Li₂⁵⁺ along a magnetic field of 2.4e10 T

Nuclei of charges 3 and 3 are fixed on the z axis at −0.05 and 0.05, at distances r₁ and r₂ from the electron. In atomic units the nonrelativistic electron has H = ½(p + A)² − 50000 − 3/r₁ − 3/r₂, with A = 50000(−y, x, 0), so B = 100000, and the lowest Landau level is at 0. In the 3D continuum, enclose E, the lowest level with L_z = −3.

Bounds, including those on constants and percentages, are rounded outwards (lower ones down, upper ones up), as are the least and greatest depths. Gaps and percentages come from the printed numbers.

A share 0.0034 of p²/2 holds the united charge's level n = 4 at −1.125/0.0034, and lowers the Landau level by 200000(1 − √0.9966) ≈ 340.3, so E ≥ −672.

The Landau level n costs 100000n. Let Vₙ(z) be the attraction's element between levels 0 and n. A unit charge at the origin has V₀ = √50000·[(15 − 18ζ² + 12ζ⁴ − 8ζ⁶)g + 30ζ − 16ζ³ + 8ζ⁵]/48, with ζ = √50000·|z| and g = √π exp(ζ²) erfc ζ. That peaks at (5/16)√(50000π) ≤ 123.9, where (Vₙ/V₀)² = 1/16, 9/640 and 5/1024 for n = 1, 2, 3, and falls as 1/|z| − 0.00004/|z|³. On n ≥ 1, a computed matrix norm gives 1/r ≤ 0.43n√B, so the attraction uses at most 6·0.43/√100000 ≤ 0.0082 of those levels' cost. Completing the square on them puts E between the lowest levels of the 1D wells V₀ (of all the nuclei) and
  W = V₀ + Y/0.9918,  Y = Σ Vₙχₙ over all n ≥ 1.
Freezing z gives χₙ = Vₙ/(100000n), and Schur's test allows the smoothed χₙ = (100000n + ½p_z²)⁻¹Vₙ. The table's Y is summed from unrounded Vₙ.
z | axial attraction | V₀ | V₁ | V₂ | frozen Y | smoothed Y
0 | 120 | 118 | 0.906 | 0.016 | 8.2e-6 | 8.4e-6
0.05 | ∞ | 401 | 92.9 | 44 | 0.10 | 0.085
0.05225 | 1360 | 384 | 81.1 | 35 | 0.074 | 0.067
0.0545 | 695 | 346 | 59.1 | 21 | 0.038 | 0.037
0.059 | 361 | 269 | 27.4 | 6.3 | 0.0077 | 0.0087
0.068 | 192 | 175 | 7.04 | 0.72 | 5.0e-4 | 5.6e-4
0.095 | 87.4 | 86.0 | 0.633 | 0.013 | 4.0e-6 | 4.1e-6
0.23 | 27.4 | 27.4 | 0.0130 | 1.7e-5 | 1.7e-9 | 1.7e-9

The nodes of u″ = −q²u, q² = 2(depth + ε), count the levels below ε. Take ε = −174 with the frozen W's greatest depth in each step, and ε = −117 with V₀'s least. Start from u′(0) = 0, by symmetry, and carry q and u′/u unrounded.
z | greatest | q | final u′/u | least | q | final u′/u
0 to 0.021 | 142 | 8.00i | 1.33 | 118 | 1.41 | −0.0420
0.021 to 0.031 | 181 | 3.74 | 1.18 | 140 | 6.78 | −0.503
0.031 to 0.039 | 249 | 12.2 | −0.0278 | 180 | 11.2 | −1.52
0.039 to 0.044 | 323 | 17.3 | −1.52 | 247 | 16.1 | −2.84
0.044 to 0.049 | 399 | 21.2 | −3.81 | 322 | 20.2 | −4.97
0.049 to 0.056 | 402 | 21.4 | −7.22 | 318 | 20.0 | −8.09
0.056 to 0.061 | 319 | 17.0 | −9.00 | 241 | 15.7 | −9.72
0.061 to 0.069 | 242 | 11.7 | −10.9 | 168 | 10.1 | −11.4
0.069 to 0.08 | 169 | 3.16i | −12.2 | 118 | 1.41 | −13.1
0.08 to 0.11 | 120 | 10.4i | −14.1 | 68.1 | 9.89i | −16.6
Beyond 0.11 the depths 68.4 and 0 add a node if u′/u < −14.5 and −15.3. With 0 and 1 nodes in z > 0, −174 ≤ E ≤ −117.

With fine steps, and χ₁ to χ_N smoothed and used in the trial f(z)(|0⟩ + Σχₙ|n⟩):
N | lower | upper | gap/binding | seconds
0 | −145.962 | −145.943 | 0.013% | 0.7
1 | −145.9611 | −145.9515 | 0.0066% | 0.6
3 | −145.9611 | −145.9522 | 0.0061% | 0.7
10 | −145.9611 | −145.9522 | 0.0061% | 0.8
Relative gaps use the electron's binding energy at the best upper bound, 145.9522, or about 3970 eV. The adiabatic approximation, which keeps V₀ alone, has its level between −145.9526 and −145.9439. So the fine steps account for a gap of at most 0.0060%, and that approximation misses at most 0.012% of the binding. The binding energy is overstated 4.6 times by the shared kinetic energy.

The adiabatic state has ⟨V₀⟩ ≈ 178 and √⟨z²⟩ ≈ 0.0674 (uncertified), and rms distance from the axis √(8/100000) ≈ 0.00894.

At spacing R the nuclei repel with 9/R:
R | E from | to | total from | to
0.025 | −201.742 | −201.730 | 158.258 | 158.270
0.05 | −180.337 | −180.326 | −0.337 | −0.326
0.075 | −161.258 | −161.247 | −41.258 | −41.247
0.1 | −145.962 | −145.952 | −55.962 | −55.952
0.15 | −124.415 | −124.407 | −64.415 | −64.407
0.2 | −110.830 | −110.822 | −65.830 | −65.822
0.4 | −90.037 | −90.030 | −67.537 | −67.530
These points don't bracket a minimum. A lone Li²⁺ with L_z = −3 has its lowest level between −80.438 and −80.431, below every total here.